Hydrogen in a lens-shaped cavity and an electric field

Hard paraboloids keep an electron to r + z < 8 and r − z < 8, with H = −½∇² − 1/r + 0.2z, in atomic units. Enclose E, the lowest level with L_z = 1, in the 3D continuum.

Bounds are rounded outwards (lower ones down, upper ones up), as are the least and greatest ratios before they are added. Gaps come from the printed numbers.

The cavity runs from z = −4 to 4, so the free atom gives E ≥ −0.125 − 0.8.

With ξ = r + z, η = r − z and ψ = (x + iy) f(ξ)g(η), r(H − ε)ψ/ψ = α(ξ) + β(η) − 1, where
  αf = −ξf″ − 2f′ + (0.05ξ² − ½εξ)f,
  βg = −ηg″ − 2g′ + (−0.05η² − ½εη)g.
For positive f and g that vanish at the wall, min α + min β ≥ 1 proves E ≥ ε, and max α + max β ≤ 1 proves E ≤ ε, since (H − ε)ψ/ψ then has one sign (Barta). Put ξ = 8t in f and η = 8t in g, with derivatives in t from now on. When a quotient's numerator and denominator are expanded in t^j(1 − t)^(n − j), it is a weighted mean of the ratios of their coefficients.

At ε = −0.19:
  αf = −0.125t f″ − 0.25f′ + (0.76t + 3.2t²)f, and a finite α needs f″(1) = −2f′(1),
  f = (1 − t)(15 − 41t + 47t² − 26t³ + 6t⁴) = 15 − 56t + 88t² − 73t³ + 32t⁴ − 6t⁵,
  α = (14 − 40.6t + 74.34t² − 117.98t³ + 130.64t⁴ − 78.64t⁵ + 19.2t⁶)/(15 − 41t + 47t² − 26t³ + 6t⁴),
  with ratios 14/15 ≈ 0.9333, 43.4/49 ≈ 0.8857, 81.34/67 ≈ 1.2140, 53.38/52 ≈ 1.0265, 26.74/25 ≈ 1.0696, 7.06/7 ≈ 1.0086, 0.96/1 ≈ 0.9600.
  βg = −0.125t g″ − 0.25g′ + (0.76t − 3.2t²)g, and a finite β needs g″(1) = −2g′(1),
  g = (1 − t)(4 + 2t + 5t² − 2t³ + t⁴ − 8t⁵ + 4t⁶) = 4 − 2t + 3t² − 7t³ + 3t⁴ − 9t⁵ + 12t⁶ − 4t⁷,
  β = (0.5 + 1.29t − 2.53t² − 1.35t³ + 17.48t⁴ − 20.84t⁵ − 9.28t⁶ + 28.64t⁷ − 12.8t⁸)/(4 + 2t + 5t² − 2t³ + t⁴ − 8t⁵ + 4t⁶),
  with ratios 0.5/4 ≈ 0.1250, 5.29/34 ≈ 0.1556, 20.5/131 ≈ 0.1565, 38.56/294 ≈ 0.1312, 52.93/416 ≈ 0.1272, 58.13/370 ≈ 0.1571, 22.72/195 ≈ 0.1165, 8.58/54 ≈ 0.1589, 1.11/6 ≈ 0.1850.
Since 0.885 + 0.116 > 1, E ≥ −0.19.

At ε = −0.12:
  αf = −0.125t f″ − 0.25f′ + (0.48t + 3.2t²)f,
  f = (1 − t)(44 − 123t + 148t² − 90t³ + 26t⁴ − 2t⁵) = 44 − 167t + 271t² − 238t³ + 116t⁴ − 28t⁵ + 2t⁶,
  α = (41.75 − 140.38t + 277.26t² − 417.06t³ + 440.9t⁴ − 275.52t⁵ + 82.24t⁶ − 6.4t⁷)/(44 − 123t + 148t² − 90t³ + 26t⁴ − 2t⁵),
  with ratios 41.75/44 ≈ 0.9489, 151.87/185 ≈ 0.8209, 311.73/334 ≈ 0.9333, 324.79/345 ≈ 0.9414, 198.91/226 ≈ 0.8801, 88.47/95 ≈ 0.9313, 21.93/24 ≈ 0.9138, 2.79/3 ≈ 0.9300.
  βg = −0.125t g″ − 0.25g′ + (0.48t − 3.2t²)g,
  g = (1 − t)(5 + 4t + 8t² − 2t³ − t⁴ − 11t⁵ + 6t⁶) = 5 − t + 4t² − 10t³ + t⁴ − 10t⁵ + 17t⁶ − 6t⁷,
  β = (0.25 − 0.35t − 1.83t² + 0.79t³ + 20.69t⁴ − 36.08t⁵ − 2.08t⁶ + 38.08t⁷ − 19.2t⁸)/(5 + 4t + 8t² − 2t³ − t⁴ − 11t⁵ + 6t⁶),
  with ratios 0.25/5 ≈ 0.0500, 1.65/44 ≈ 0.0375, 2.72/176 ≈ 0.0155, −3.54/410 ≈ −0.0086, 2.44/599 ≈ 0.0041, 19.73/545 ≈ 0.0362, −6.08/291 ≈ −0.0209, 0.96/81 ≈ 0.0119, 0.27/9 ≈ 0.0300.
Since 0.949 + 0.050 < 1, E ≤ −0.12.

Polynomials fitted to flatten α and β do better, and are checked exactly. Numerical solutions guide the fits and each ε. The ranges are taken at ε ≈ E, and gaps are relative to the free level's binding 1/8. Degree 2 gave no enclosure.
degree | range of α | range of β | lower | upper | relative gap | seconds
3 | 0.91 | 1.1 | −0.9 | 0.2 | 8.8 | 0.2
4 | 0.34 | 0.20 | −0.30 | −0.03 | 2.2 | 0.2
6 | 0.023 | 0.024 | −0.159 | −0.140 | 0.15 | 0.1
8 | 6.1e-4 | 0.0013 | −0.15092 | −0.15019 | 0.0058 | 0.2
11 | 4.1e-6 | 6.4e-6 | −0.1505631 | −0.1505590 | 3.3e-5 | 0.2
15 | 1.1e-9 | 1.5e-9 | −0.15056107729 | −0.15056107633 | 7.7e-9 | 0.3
α and β approach the separation constants 0.9309 and 0.0691 (uncertified).

Varying the coefficient of z:
coefficient of z | lower | upper
−0.2 | −0.15057 | −0.15056
0 | −0.03126 | −0.03124
0.2 | −0.15057 | −0.15056
0.4 | −0.43906 | −0.43905
E is concave in that coefficient, so at 0.2 the chords give −1.45 ≤ ⟨z⟩ ≤ −0.59.